CF₃ torsion in trifluoromethanethiol: the A–E splitting

The CF₃ group of trifluoromethanethiol (SMILES FC(F)(F)S) turns about its C–S bond. In cm⁻¹, on 2π-periodic functions,

H = −9.63 d²/dφ² + V, V = 507(1 − cos 3φ)/2 − 8(1 − cos 6φ)/2.

V was fitted to MP2/def2-TZVPP energies along a relaxed scan, and F = 9.63 comes from the reduced moment of inertia; the rounded numbers define H.

H mixes the waves exp(imφ) only within a class of m modulo 3. Let E_A and E_E be the lowest levels for m ≡ 0 and m ≡ 1, and bound δ = E_E − E_A. All claims are about this model, not about experiment.

Bounds, including derived ones, are rounded outwards (lower ones down, upper ones up). Widths, ratios and the difference of two Ritz values come from the printed numbers.

With c = cos 3φ, V = 245.5 − 253.5c + 8c² ≥ 0. The positive function exp(bc) has local energy Hψ/ψ = V + 86.67(bc − b²(1 − c²)). At b = 1.05 that is 149.9463 − 162.4965c + 103.5537c², least at c = 0.785, so by Barta's inequality both levels are at least 86.1.

In plane waves the diagonal is 9.63m² + 249.5, and m is coupled to m ± 3 by −126.75 and to m ± 6 by 2. For E_E keep the 3 waves m = −2, 1, 4, whose diagonal entries are 288.02, 259.13, 403.58. The lowest eigenvector of this block is about (0.551, 0.766, 0.331), and gives E_E ≤ 113.2.

Since V ≥ 0 and E_E ≤ 113.2, on the omitted waves H − E_E is at least the diagonal matrix 9.63m² − 113.2, which is 127.55 at m = −5, 358.67 at m = 7, 503.12 at m = −8 and 849.8 at m = 10, and larger beyond. Eliminating them (a Schur complement) therefore takes at most Σₘ H_am H_mb/(9.63m² − 113.2) from the block, as a matrix in a and b. The corners lose 126.75²/127.55 + 2²/503.12 = 125.96 at m = −2 and 126.75²/358.67 + 2²/849.8 = 44.797 at m = 4; the off-diagonal entries beside them lose −1.99 and −0.707, and the diagonal loses 0.0425 at m = 1. With 58.2 subtracted from its diagonal, the lowered block has the positive pivots 103.9, 51.01, 0.87. So E_E ≥ 58.2.

Keeping more waves of least |m| in each class gives:

waves | E_A | E_E | δ | width/final δ | time
1 | ≤ 249.5 | ≤ 259.2 | no bound | – | 1 ms
3 | [81.9, 109.2] | [58.2, 113.2] | [−51, 32] | 900 | 8 ms
5 | [96.43, 96.99] | [96.3, 97.5] | [−0.7, 1.1] | 19 | 20 ms
7 | [96.5834, 96.5878] | [96.674, 96.687] | [0.086, 0.104] | 0.19 | 30 ms
9 | [96.584169, 96.584181] | [96.676541, 96.676588] | [0.092360, 0.092419] | 0.00064 | 50 ms
11 | [96.58417087, 96.58417088] | [96.67654699, 96.67654706] | [0.09237611, 0.09237619] | 8.7×10⁻⁷ | 60 ms

With 1 wave the omitted floor, 86.67 at |m| = 3, is not above the rounded upper bound 249.5, so E_A has no Schur bound. Barta's bound misses E_A by 10, or 110 times δ, and the Schur bound overtakes it with 5 waves. The two levels' brackets separate with 7 waves. The difference of two Ritz values is no bound: with 5 waves it is 0.51. For trifluoromethanethiol the splitting is 2.7693 to 2.7694 GHz, 0.00959 of the free rotor's value 9.63 cm⁻¹.

Changing one thing at a time:

change | waves | E_A | δ | lower end/0.09237611
cos 6φ term dropped | 11 | [98.997, 98.998] | [0.0885659, 0.0885663] | 0.959
coefficient 507 lowered to 430 | 9 | [88.072, 88.073] | [0.1735, 0.1736] | 1.88
coefficient 507 raised to 580 | 11 | [104.03, 104.04] | [0.05252, 0.05253] | 0.569

Without the term in cos 6φ H is Mathieu's operator with q = 507/86.67 ≈ 5.84978. The deep-well formula 520.02·√(2/π)·q^(3/4)·exp(−4√q) gives 0.09811, which is 1.11 times the certified 0.0885659.

Gaps and ratios use the printed bounds unless stated. Intermediate decimals and uncertified values are each rounded from full precision. The final splitting is the row with 11 waves.